Bounds on the charge gap of a C₁₂H₁₂ non-Kekulé diradical with one pentagon in the Pariser–Parr–Pople model

The molecule is C₁₂H₁₂, with the SMILES [CH2]C(=C)C1=C([CH2])C(=C)C(=C)C1=C. Its 12 carbons, numbered in that order, have one π orbital each, and the 12 bonds are 1–2–3, 4–5–6, 7–8, 9–10, 11–12, 2–4, 4–11, 5–7, 7–9 and 9–11. The Hamiltonian is H = −t Σ hᵢⱼ + U Σ nᵢ↑nᵢ↓ + Σ Vᵢⱼ(nᵢ − 1)(nⱼ − 1), where hᵢⱼ = Σσ (c†ᵢσ cⱼσ + h.c.) hops along a bond. Here t = 2.4 eV and U = 11.26 eV. The geometry is idealized as flat, with bonds of 1.4 Å, regular rings, radial bonds from the rings and 120° angles in the chains; 1–2–4–5 is trans. The last sum has each pair of atoms once. At r Å apart, Vᵢⱼ is Ohno's form U/√(1 + (Ur/14.4)²) rounded to 0.01 eV, which at the shortest distances gives 7.59 eV at 1.40 Å, 5.54 eV at 2.265 Å and 5.25 eV at 2.425 Å.

E(N) is the lowest energy of this finite lattice model with N π electrons and any spin. We bound Δ = E(13) + E(11) − 2E(12), the model's ionization energy less its electron affinity.

Bounds are rounded outwards (lower ones down, upper ones up). Differences and percentages come from the printed numbers.

The Hückel levels are −5.885, −4.070, −3.254, −2.400, −1.145, 0 (twice), 1.314, 1.770, 3.344, 5.029 and 5.297 eV, so 12 free electrons leave an open shell, with two in the two orbitals at 0 eV. The interaction alone is least for occupations such as 111111111110, 111111111111 and 211111111111, with 11, 12 and 13 electrons.

energy | N = 11 | N = 12 | N = 13 | second difference
free electrons | −33.508 | −33.508 | −33.508 | 0.000
least interaction energy | 0 | 0 | 11.26 | 11.26
best determinant found (upper bounds) | −24.604 | −22.362 | −13.312 | 6.808
Lanczos vector (upper bounds) | −26.256 | −23.882 | −14.956 | 6.552

The Lanczos vectors have spins 1/2, 1 and 1/2. To prove Δ > 0, lower bounds on E(11) and E(13) must add up to more than 2×(−23.882) = −47.764 eV. For each N we minimize ⟨H⟩ over moments for which ⟨A†B⟩ is a positive semidefinite matrix and ⟨A†(Σnᵢ − N)⟩ = 0, averaging over the symmetry (1↔3, 5↔11, 6↔12, 7↔9, 8↔10), and verify the dual solution in interval arithmetic. For N = 11 and 13 every multiplet has a member with total Sᶻ = ½, so that is fixed too. Rung 0 draws A and B from 1, cᵢσ, nᵢ, nᵢ↑nᵢ↓, cᵢ↑cᵢ↓ and the spins Sᵢ, and each later rung adds a family, all together with adjoints, spin-rotated images and i ↔ j.

rung | added | most moments | seconds | E(11) ≥ | E(12) ≥ | E(13) ≥ | Δ ≥ | Δ ≤
0 | – | 474 | 1.1 | −34.887 | −33.505 | −23.641 | −10.764 | 25.798
1 | nᵢ↓cᵢ↑ on the 12 atoms | 680 | 1.7 | −31.236 | −28.435 | −19.928 | −3.400 | 15.658
2 | c†ᵢσ cⱼσ′ and cᵢσ cⱼσ′ on the 12 bonds | 1808 | 13 | −28.540 | −25.792 | −17.199 | 2.025 | 10.372
3 | Sᶻᵢcⱼ↑ + S⁻ᵢcⱼ↓ on the 12 bonds | 2490 | 30 | −27.787 | −24.964 | −16.476 | 3.501 | 8.716
4 | nᵢcⱼ↑ on the 12 bonds | 3590 | 71 | −27.483 | −24.709 | −16.154 | 4.127 | 8.206

Rung 2 is the first to prove Δ > 0. By the last, 12 electrons are favoured over both 11 and 13 for every chemical potential between −23.882 + 27.483 = 3.601 and −16.154 + 23.882 = 7.728 eV. The last brackets on the three energies are 1.227, 0.827 and 1.198 eV wide, which makes that on Δ 4.079 eV wide, or 62% of the trial states' |Δ|.

Rung 3 gives these bounds when it is told less about the sector.

rung 3 with | E(11) ≥ | E(12) ≥ | E(13) ≥ | Δ ≥ | Δ ≤
no condition on Sᶻ | −27.856 | −24.964 | −16.549 | 3.359 | 8.716
only ⟨Σnᵢ⟩ = N | −27.857 | −24.964 | −16.550 | 3.357 | 8.716

These are some of the last rung's uncertified moments, with the symmetry-averaged trial states' in brackets.

moment | N = 11 | N = 12 | N = 13
⟨n₁⟩ | 0.874 (0.897) | 1.001 (1.001) | 1.128 (1.107)
⟨n₂⟩ | 0.991 (1.044) | 0.998 (0.998) | 1.005 (0.951)
⟨n₄⟩ | 0.914 (0.724) | 1.007 (1.006) | 1.097 (1.295)
⟨n₅⟩ | 0.982 (1.017) | 1.004 (1.003) | 1.025 (0.992)
⟨n₆⟩ | 0.830 (0.761) | 0.997 (0.996) | 1.164 (1.224)
⟨n₇⟩ | 1.016 (1.059) | 1.002 (1.003) | 0.991 (0.947)
⟨n₈⟩ | 0.845 (0.882) | 0.994 (0.995) | 1.141 (1.106)
Σ⟨nᵢ↑nᵢ↓⟩ | 1.573 (1.733) | 1.903 (1.954) | 2.569 (2.722)

For the plain Hubbard model on the same graph, in units of t, rung 3 gives:

model | E(11) | E(12) | E(13) | Δ ≥ | trial Δ | Δ ≤
Hubbard, U = 1t | [−11.875, −11.770] | [−11.539, −11.428] | [−10.872, −10.774] | 0.109 | 0.312 | 0.534
Hubbard, U = 2t | [−10.332, −10.047] | [−9.600, −9.371] | [−8.329, −8.055] | 0.081 | 0.640 | 1.098
Hubbard, U = 4t | [−8.293, −7.704] | [−6.878, −6.489] | [−4.299, −3.722] | 0.386 | 1.552 | 2.330